Four spin-½ fermions on Haldane's sphere at 2l = 7 with Gaussian repulsion, total spin 1

N = 4 spin-½ fermions share the 8 orbitals of one Landau level on a sphere, a finite shell with l = 7/2. That is the value 2l = (5/2) N − 3 of Halperin's singlet ν = 2/5 state. With n_m the number of pairs of angular momentum 2l − m (spin triplets for odd m, singlets otherwise), and Haldane's pseudopotentials V_m as coefficients,
H = 0.396 n₀ + 0.16 n₁ + 0.066 n₂ + 0.028 n₃ + 0.013 n₄ + 0.007 n₅ + 0.004 n₆ + 0.003 n₇.
These are the rounded values for exp(−r²/2) in the n = 0 Landau level, with r the chord in magnetic lengths ℓ and radius √(7/2). There is no neutralizing background. Bound the lowest energy E with total spin S = 1.

After allowing for any numerical error, bounds are rounded outwards (lower ones down, upper ones up), and the certificate's constant down. Gaps come from the printed numbers, and the shares of the excess are rounded to sum to 100%.

The 8 numbers n_m ≥ 0 sum to 6, of which S(S + 1)/2 + 3N(N − 2)/8 = 4 are triplets. Spread evenly over the pair states they give 0.715, the mean energy of all 378 states with S = S_z = 1. The best S = 1 vector in 42 occupation states (10 ms) gives E ≤ 0.277. Gaps to the upper bound are given as shares of the 0.438 gained below that mean.

Minimizing ⟨H⟩ over mean n_m, under conditions that every state obeys, bounds E from below. The rank-k density multipole has the square G_k = 4 + 2 Σ R_k(m) n_m ≥ 0, where the 6j symbol in R_k(m) = 8(−1)^m{7/2 7/2 7−m; 7/2 7/2 k} makes it a polynomial in x = (7 − m)(8 − m)/31.5 − 1: R₁ = x, R₂ = (63 x² + 2 x − 21)/40. The spin density gives G′_k = 12 + 2 (Σ_triplet − 3 Σ_singlet) R_k n_m ≥ 0.
With G₁ alone, the minimum 0.202 has n₂ = 11/9, n₃ = 4 and n₄ = 7/9, where R₁ ≈ −0.048, −0.365, −0.619 and G₁ = 0.
Each row gives the bound, and the multipole that its minimum violates most (relative to its constant term), both from unrounded n_m.
conditions | E ≥ | gap | worst multipole | time
G_k, k ≤ 1 | 0.202 | 17% | all ≥ 0 | <1 ms
all G_k, G′_k | 0.202 | 17% | all ≥ 0 | 2 ms
Onsager's choice, subtracting the potential's own multipole expansion, gives 0.038 (gap 55%).

A rounded certificate for the full linear program subtracts
0.046 G₁ − 0.009 (triplets − 4)
from H, leaving the constant −0.2200 and pair energies ≥ 0.0699. So E ≥ 6·0.0699 − 0.2200 ≥ 0.199. The best trial state's excess of 0.078 over that sits, by unrounded values, in n₁ (71%), n₅ (12%), G₁ (7%) and n₆ (6%), with the other 4% in smaller terms. The unrounded certificate, which isn't printed, proves the stronger 0.202.

For cubic O, O†O + OO† has no three-body part, so it constrains the n_m too. Its positivity for O = a†a†a† (T1: 16 blocks up to 3×3, 20 ms) leaves the bound as it is. Adding O = a†a†a (T2: 21 blocks up to 8×8, 70 ms) gives 0.224 (gap 12%). In all, 0.224 ≤ E ≤ 0.277, with the lower bound from the run with T2, whose own certificate isn't printed.

The mean n_m at each optimum, and the structure factor from all the unrounded n_m (uncertified):
m | x | spread evenly | linear program | + T1, T2 | best trial
0 | 0.78 | 0.83 | 0 | 0.00 | 0.0001
1 | 0.33 | 1.86 | 0 | 0.07 | 0.80
2 | −0.05 | 0.61 | 1.22 | 1.77 | 0.85
3 | −0.37 | 1.29 | 4.00 | 3.18 | 2.74
4 | −0.62 | 0.39 | 0.78 | 0.23 | 0.93
5 | −0.81 | 0.71 | 0 | 0.60 | 0.44
6 | −0.94 | 0.17 | 0 | 0.00 | 0.22
7 | −1.00 | 0.14 | 0 | 0.15 | 0.03
G_k/4 for k = 1, …, 7, linear program: 0, 0.03, 2.02, 1.32, 0.32, 0.61, 0.95.
+ T1, T2: 0.00, 0.22, 1.62, 1.48, 0.69, 0.61, 0.71.
Best trial: 0.03, 0.42, 1.48, 0.99, 0.58, 0.73, 0.98.

The same conditions, spin by spin:
S | E ≥ | E ≤
0 | 0.221 | 0.239
1 | 0.224 | 0.277
2 | 0.262 | 0.304
The ground state must have S = 0 or 1. A Zeeman term −B S_z forces S = 2 when B > 0.080, and can't when 0 ≤ B < 0.011.